Magnetization steps of spins 5/2 on a hexagonal bipyramid

All 8 sites have spin s = 5/2. H = Σ J Sᵢ·Sⱼ over 18 bonds:
J = 1 on the path 1–2–…–7, 1–6, 1–7, 1–8, 2–7, 2–8, 3–7, 3–8, 4–7, 4–8, 5–7, 5–8, 6–8
Bound the lowest energy E(S) of each total spin. With M the total Sᶻ, which M are provably the ground state's in H − hM?

Bounds on E(S) are rounded outwards (lower ones down, upper ones up). Gaps, steps and percentages come from the printed numbers.

The polarized state has E(20) = 18×6.25 = 112.5. A magnon Σ uᵢS⁻ᵢ lowers this by ε if εuᵢ = Σⱼ J sⱼ(uᵢ − uⱼ). Here Σⱼ J sⱼ is 10 on {1…6} and 15 on {7,8}, which leads to ε(ε − 15/2)²(ε − 25/2)²(ε − 15)²(ε − 20) = 0. The largest ε is 20. With each spin split into 2s spins 1/2, magnons are bosons whose hard cores and SᶻSᶻ repulsion (J > 0) only raise the energy, so E(20 − k) ≥ 112.5 − 20k, and ε is the saturation field. A mode with this ε has u = 1 on {1…6} and −3 on {7,8}.

For S = 10, split H − (2457/236)M into solvable pieces and their symmetry images, whose minima add up to a lower bound. S(A) sums the spins on the sites A, and a ⊗ b → c gives the sizes of two spins and of their sum. M′ is a piece's own M:
  (35/118) S₁·S₂ − (175/118)M′ is least at 5/2 ⊗ 5/2 → 4: (35/118)×(5/4) − (175/118)×4 = −2625/472; likewise S₁·S₆, S₂·S₃, S₃·S₄, S₄·S₅ and S₅·S₆
  (83/472) S(1,2,7)² − (581/472)M′ is least at spin 5/2: (83/472)×(35/4) − (581/472)×(5/2) = −2905/1888 [12 images]
  (7/118) S(7,8)·S(1…5) − (119/236)M′ is least at 5 ⊗ 25/2 → 15/2: (7/118)×(−135/2) − (119/236)×(15/2) = −3675/472 [6 images]
Bonds in several pieces get their full J: 2×83/236 + 35/118 = 1 on 1–2; 2×83/236 + 5×7/118 = 1 on 1–7 (and bonds equivalent by symmetry). The pieces' fields total 2×175/118 + 4×581/472 + 5×119/236 = 2457/236 on 1…6; 6×581/472 + 6×119/236 = 2457/236 on 7, 8. Subtract the squares' s(s+1) terms, 26145/472. The sum is −6×2625/472 − 12×2905/1888 − 6×3675/472 − 26145/472 = −18165/118, so at M = S, E(S) ≥ −18165/118 + (2457/236)S.

A moment bound minimizes ⟨H⟩ requiring only ⟨O†O⟩ ≥ 0 for spin polynomials O of a given degree (at degree 3, scalars and vectors on connected sites), and that S² acts as S(S+1) in the moments used. From degree 2 it also uses two facts about a sector's lowest state: ⟨[H, Sᵢ·Sⱼ×Sₖ]⟩ = 0, and ⟨[O, [H, O]]⟩ ≥ 0 for O = Σ c Sᵢ·Sⱼ. At S = 10 the sizes are 5 (<0.1 s), 44 (<0.1 s) and 248 (0.4 s) moments. Certified bounds on E(S), with the pieces retuned for each S:
S | multiplets | magnons ≥ | pieces ≥ | degree 1 ≥ | degree 2 ≥ | degree 3 ≥ | trial ≤
19 | 7 | 92.50 | 91.18 | 67.49 | 92.49 | 92.49 | 92.50
18 | 28 | 72.50 | 70.07 | 48.49 | 73.49 | 73.49 | 73.51
17 | 84 | 52.50 | 50.95 | 30.49 | 55.49 | 55.49 | 55.51
16 | 210 | 32.50 | 32.43 | 13.49 | 38.49 | 38.49 | 38.51
15 | 462 | 12.50 | 15.72 | −2.51 | 22.49 | 22.49 | 22.51
14 | 916 | −7.50 | −0.25 | −17.51 | 7.49 | 7.49 | 7.51
13 | 1660 | −27.50 | −14.44 | −31.51 | −6.51 | −6.51 | −6.49
12 | 2779 | −47.50 | −27.78 | −44.51 | −19.51 | −19.51 | −19.49
11 | 4333 | −67.50 | −39.28 | −54.50 | −31.51 | −31.51 | −31.49
10 | 6328 | −87.50 | −49.84 | −59.85 | −42.51 | −42.51 | −42.49
9 | 8680 | −107.50 | −56.50 | −64.55 | −47.66 | −47.51 | −47.49
8 | 11,200 | −127.50 | −62.50 | −68.57 | −52.14 | −51.91 | −51.89
7 | 13,600 | −147.50 | −67.50 | −71.93 | −55.96 | −55.67 | −55.65
6 | 15,520 | −167.50 | −70.50 | −74.62 | −59.10 | −58.79 | −58.77
5 | 16,576 | −187.50 | −73.50 | −76.64 | −61.57 | −61.26 | −61.23
4 | 16,429 | −207.50 | −76.50 | −77.99 | −63.36 | −63.07 | −63.03
3 | 14,875 | −227.50 | −76.50 | −78.67 | −64.49 | −64.21 | −64.18
2 | 11,900 | −247.50 | −76.50 | −78.67 | −64.93 | −64.68 | −64.65
1 | 7700 | −267.50 | −76.50 | −77.96 | −64.69 | −64.48 | −64.45
0 | 2666 | −287.50 | −76.50 | −75.84 | −63.78 | −63.59 | −63.58

Relative to the spectrum's width, about 112.5 + 64.65 = 177.15, the worst gaps to the trial energies are 126% for magnons (at S = 0), 7.6% for pieces (at S = 4), 14% for degree 1 (at S = 12), 0.19% for degree 2 (at S = 5) and 0.023% for degree 3.

M = S is lowest wherever its trial energy − hS is below the lower bound − hS′ of every other spin S′. That proves these steps below saturation:
  M = 2 between h = 0 and −64.21 + 64.65 = 0.44
  M = 3 between h = −64.18 + 64.68 = 0.5 and −63.07 + 64.18 = 1.11
  M = 4 between h = −63.03 + 64.21 = 1.18 and −61.26 + 63.03 = 1.77
  M = 5 between h = −61.23 + 63.07 = 1.84 and −58.79 + 61.23 = 2.44
  M = 6 between h = −58.77 + 61.26 = 2.49 and −55.67 + 58.77 = 3.1
  M = 7 between h = −55.65 + 58.79 = 3.14 and −51.91 + 55.65 = 3.74
  M = 8 between h = −51.89 + 55.67 = 3.78 and −47.51 + 51.89 = 4.38
  M = 9 between h = −47.49 + 51.91 = 4.42 and −42.51 + 47.49 = 4.98
  M = 10 between h = −42.49 + 47.51 = 5.02 and −31.51 + 42.49 = 10.98
  M = 11 between h = −31.49 + 42.51 = 11.02 and −19.51 + 31.49 = 11.98
  M = 12 between h = −19.49 + 31.51 = 12.02 and −6.51 + 19.49 = 12.98
  M = 13 between h = −6.49 + 19.51 = 13.02 and 7.49 + 6.49 = 13.98
  M = 14 between h = 7.51 + 6.51 = 14.02 and 22.49 − 7.51 = 14.98
  M = 15 between h = 22.51 − 7.49 = 15.02 and 38.49 − 22.51 = 15.98
  M = 16 between h = 38.51 − 22.49 = 16.02 and 55.49 − 38.51 = 16.98
  M = 17 between h = 55.51 − 38.49 = 17.02 and 73.49 − 55.51 = 17.98
  M = 18 between h = 73.51 − 55.49 = 18.02 and 92.5 − 73.51 = 18.99
  M = 19 between h = 92.5 − 73.49 = 19.01 and 112.5 − 92.5 = 20
The widest of these, at 1/2 of the full M, spans 30% of the saturation field. With the upper and lower bounds swapped, the same test shows that S = 0 and 1 are never lowest at any h ≥ 0.